The Neumann gap of a polyomino of 18 squares

· · · A · · ·
· B C D E F G
· H I J K L ·
M N · O · · ·
P Q · R · · ·

With ∂ψ/∂n = 0 on the boundary of these 18 unit squares, the continuum −∇² has λ₁ = 0. Bound λ₂. Does the Payne–Weinberger bound for convex regions survive?

Bounds are rounded outwards (lower ones down, upper ones up). Widths and ratios come from the printed bounds.

Let m be the mean of ψ on a square. Over adjacent pairs, Σ(m − m′)² ≤ ∫|∇ψ|², and the variance within the squares is at most ∫|∇ψ|²/π². Adding the variances between and within them gives 1/λ₂ ≤ 1/a + 1/π², where a is the gap of the squares' graph Laplacian.

Dropping BH, CI, EK, FL and PQ leaves a tree. Join every pair of squares by its path. By Cauchy–Schwarz, 18/a is at most the largest total length of the paths through one link.

link | smaller side | sizes | each side's summed distances to it | total length
IJ | HIMNPQ | 6, 12 | 13, 23 | 6×12 + 12×13 + 6×23 = 366
DJ | ABCDEFG | 7, 11 | 10, 25 | 7×11 + 11×10 + 7×25 = 362
HI | HMNPQ | 5, 13 | 8, 35 | 5×13 + 13×8 + 5×35 = 344
HN | MNPQ | 4, 14 | 4, 48 | 4×14 + 14×4 + 4×48 = 304
DE | EFG | 3, 15 | 3, 40 | 3×15 + 15×3 + 3×40 = 210
MN | MP | 2, 16 | 1, 63 | 2×16 + 16×1 + 2×63 = 174
EF | FG | 2, 16 | 1, 55 | 2×16 + 16×1 + 2×55 = 158
CD | BC | 2, 16 | 1, 43 | 2×16 + 16×1 + 2×43 = 134
JK | KL | 2, 16 | 1, 39 | 2×16 + 16×1 + 2×39 = 126
JO | OR | 2, 16 | 1, 39 | 2×16 + 16×1 + 2×39 = 126
MP | P | 1, 17 | 0, 79 | 17 + 79 = 96
FG | G | 1, 17 | 0, 71 | 17 + 71 = 88
NQ | Q | 1, 17 | 0, 65 | 17 + 65 = 82
BC | B | 1, 17 | 0, 59 | 17 + 59 = 76
KL | L | 1, 17 | 0, 55 | 17 + 55 = 72
OR | R | 1, 17 | 0, 55 | 17 + 55 = 72
AD | A | 1, 17 | 0, 45 | 17 + 45 = 62

So a ≥ 3/61 and λ₂ ≥ 0.0489. The full Laplacian has the diagonal (1, 2, 3, 4, 3, 3, 1, 3, 3, 4, 3, 2, 2, 3, 2, 2, 2, 1). With 0.122 taken off it, the pivots are 0.878, 1.88, 2.35, 2.31, 2.45, 2.47, 0.473, 2.20, 1.61, 2.29, 1.55, −0.207, 1.88, 2.36, 2.73, 1.21, 0.098, 0.0030. Only L's is negative, so a > 0.122 and λ₂ ≥ 0.120. From above, try a bilinear ψ with these corner values:

  ·   ·   ·  −7  −6   ·   ·   ·
  ·   5   3  −4  −8 −13 −17 −18
  ·   7   4  −2  −9 −13 −16 −18
 22  17  10  −4  −8 −13 −15   ·
 23  22  21  −8  −8   ·   ·   ·
 24  24  24  −9  −9   ·   ·   ·

Summed from A to R, ∫|∇ψ|² = (40 + 52 + 268 + 192 + 124 + 76 + 16 + 550 + 688 + 192 + 124 + 40 + 124 + 516 + 64 + 16 + 40 + 6)/6 = 1564/3, ∫ψ² = (1420 + 838 + 136 + 1284 + 4222 + 7870 + 10720 + 3520 + 472 + 1284 + 4222 + 7330 + 15934 + 11274 + 1792 + 19468 + 18652 + 2604)/36 = 56521/18 and ∫ψ = 0. Without its mean, ψ gives λ₂ ≤ 0.167. On triangles of diameter h, Crouzeix–Raviart elements with Liu's correction, and conforming linear ones, give these lower and upper bounds:

h | edges | lower | upper | width/upper | time
1 | 122 | 0.133 | 0.169 | 21% | 8 ms
1/2 | 460 | 0.142 | 0.158 | 10% | 20 ms
1/4 | 1784 | 0.1469 | 0.1526 | 3.7% | 30 ms
1/8 | 7024 | 0.1485 | 0.1508 | 1.5% | 0.2 s (also bounding λ₃ to λ₆)

The farthest corners are 7 apart across and 4 in height. For a convex region, Payne and Weinberger would give λ₂ ≥ π²/65 ≥ 0.1518. Here that is false: it is 1.01 times the upper bound 0.1508.